Ground-space overlaps and the gap of an AKLT chain with uniaxial anisotropy

On an infinite chain with the spin-1 states |+⟩, |0⟩, |−⟩, Ω has amplitudes ⋯A(s₁)A(s₂)⋯, where
A(+) = [[0,3], [0,0]]
A(0) = [[1,0], [0,−1]]
A(−) = [[0,0], [−1,0]]
In H = Σhᵢ, each h projects 2 adjacent sites on the kernel of their density matrix in Ω. Bound the bulk gap Δ.

All bounds are rounded outwards (lower ones down, upper ones up). Percentages come from the printed bounds.

The entries of A(s₁)A(s₂) give the 2-site states that occur in Ω:
(1,1): −3|+−⟩ + |00⟩
(1,2): −3|+0⟩ + 3|0+⟩
(2,1): |0−⟩ − |−0⟩
(2,2): |00⟩ − 3|−+⟩
They span 4 of 9 dimensions. Products of length 2 span all 2×2 matrices and 3 sites have exactly 4 zero-energy states. So on any longer stretch those differ only by their end indices, and Ω is the infinite chain's only one.

Lower bounds. Let εₘ be the least nonzero level of m consecutive terms with open ends. Terms more than 1 apart commute, so their products are ≥ 0, and ‖h‖ ≤ 1. Squaring the block and adding its translates, as Knabe did, then gives Δ ≥ (mεₘ − 1)/(m − 1). Gosset and Mozgunov's weights j(m + 1 − j) on the terms give (28/27)(ε₆ − 3/28) at m = 6. A semidefinite program also finds a γ for which H² − γH splits into positive m-term pieces and positive distant products, so Δ ≥ γ.
m | largest matrix | εₘ ≥ | Knabe | Gosset–Mozgunov | unknowns in the program | γ | seconds
2 | 7 | 1/2 | none | none | 5 | none | 0.02
3 | 19 | 0.3873 | 0.0809 | 0.121 | 59 | 0.173 | 0.07
4 | 51 | 0.3248 | 0.0997 | 0.148 | 525 | 0.18790 | 0.3
5 | 141 | 0.2861 | 0.107 | 0.156 | 4407 | 0.18853 | 18
6 | 393 | 0.2616 | 0.113 | 0.160 | – | not run | 0.4

The transfer map E(X) = ΣA(s)XA(s)ᵀ is [[1,9], [1,1]] on X₁₁,X₂₂ and −1 on X₁₂ (likewise transposed). From (x + 2)(x + 1)²(x − 4) = 0 its top eigenvalue is λ = 4, with left eigenvector L = diag(1, 3) and right R = diag(3, 1). The next in modulus is −2, so the correlation length is 1.44.

Inner products of n-site ground states are entries of Eⁿ, here block by block:
E²: [[10,18], [2,10]]; 1
E³: [[28,108], [12,28]]; −1
E⁴: [[136,360], [40,136]]; 1
E⁵: [[496,1584], [176,496]]; −1
They fix δ = ‖G_XY G_YZ − G_XYZ‖, where G projects on the zero-energy states of adjacent stretches X, Y, Z. Following Fannes, Nachtergaele and Werner, cover the chain by blocks XY of m terms, s = |X| = |Z| sites apart. Each is at least εₘ(1 − G), and those projectors add up to an operator with gap at least 1 − 2δ. Averaging over the s placements gives Δ ≥ (s/m)εₘ(1 − 2δ):
2+1+2 sites: δ² = (373 + 5√609)/2088, δ ≤ 0.488, Δ ≥ (2/2)·1/2·0.024 ≥ 0.0120
2+2+2 sites: δ ≤ 0.236, Δ ≥ (2/3)·0.3873·0.528 ≥ 0.136
3+2+3 sites: δ ≤ 0.247, Δ ≥ (3/4)·0.3248·0.506 ≥ 0.123
3+3+3 sites: δ ≤ 0.124, Δ ≥ (3/5)·0.2861·0.752 ≥ 0.129
4+3+4 sites: δ ≤ 0.125, Δ ≥ (4/6)·0.2616·0.75 ≥ 0.130
Nachtergaele's martingale method instead sorts an excitation by the leftmost site Z at which it leaves the ground space. If YZ has n sites and m terms, X is infinite and δ√n < 1, then Δ ≥ εₘ(1 − δ√n)²/m:
∞+2+1 sites: δ ≤ 0.222, δ√3 ≤ 0.385, Δ ≥ 1/2·0.615²/2 ≥ 0.0945
∞+3+1 sites: δ ≤ 0.109, δ√4 ≤ 0.218, Δ ≥ 0.3873·0.782²/3 ≥ 0.0789
∞+4+1 sites: δ ≤ 0.0543, δ√5 ≤ 0.122, Δ ≥ 0.3248·0.878²/4 ≥ 0.0625
∞+5+1 sites: δ ≤ 0.0271, δ√6 ≤ 0.067, Δ ≥ 0.2861·0.933²/5 ≥ 0.0498
∞+6+1 sites: δ ≤ 0.0136, δ√7 ≤ 0.036, Δ ≥ 0.2616·0.964²/6 ≥ 0.0405

One site has density matrix [[3,0,0], [0,2,0], [0,0,3]]/8. A single mode Σₓe^(ikx)(Oₓ − ⟨O⟩)Ω is orthogonal to Ω, so Δ is at most its energy f/S, where f and S are the Fourier sums over all x of ⟨O₀†HOₓ⟩ and of the connected Cₓ = ⟨O₀†Oₓ⟩. Leaving out each O that repeats a bound:
O | ⟨O⟩ | C₀, C₁, C₂ | f | k | S | Δ ≤
Sᶻ | 0 | 3/4, −9/16, 9/32 | 51/176 − (51/176) cos k | π | 3 | 17/88
|+⟩⟨+| | 3/8 | 15/64, −9/64, 9/128 | 51/352 − (3/32) cos k | π | 51/64 | 56/187
|+⟩⟨0| | 0 | 1/4, −3/32, 3/128 | 47/176 − (25/176) cos k | π | 1/2 | 9/11
|+⟩⟨−| | 0 | 3/8, 0, 0 | 21/32 − (3/32) cos k | 0 | 3/8 | 3/2
|0⟩⟨+| | 0 | 3/8, −3/32, 3/128 | 153/352 − (27/176) cos k | π | 5/8 | 207/220
|0⟩⟨0| | 1/4 | 3/16, 0, 0 | 51/176 − (15/176) cos k | 0 | 3/16 | 12/11
Optimizing a plane wave of one tensor that replaces the A's on 1, 2, 3, 4, 5 sites (8, 24, 72, 216, 648 parameters, 3 s) gives Δ ≤ 17/88, 0.18902, 0.18891, 0.18890, 0.18890 at k = π.

So 0.18853 ≤ Δ ≤ 0.18890, a width of 0.20% of the upper bound. Overlapping blocks reach 72% of the upper bound, and the martingale method 50%.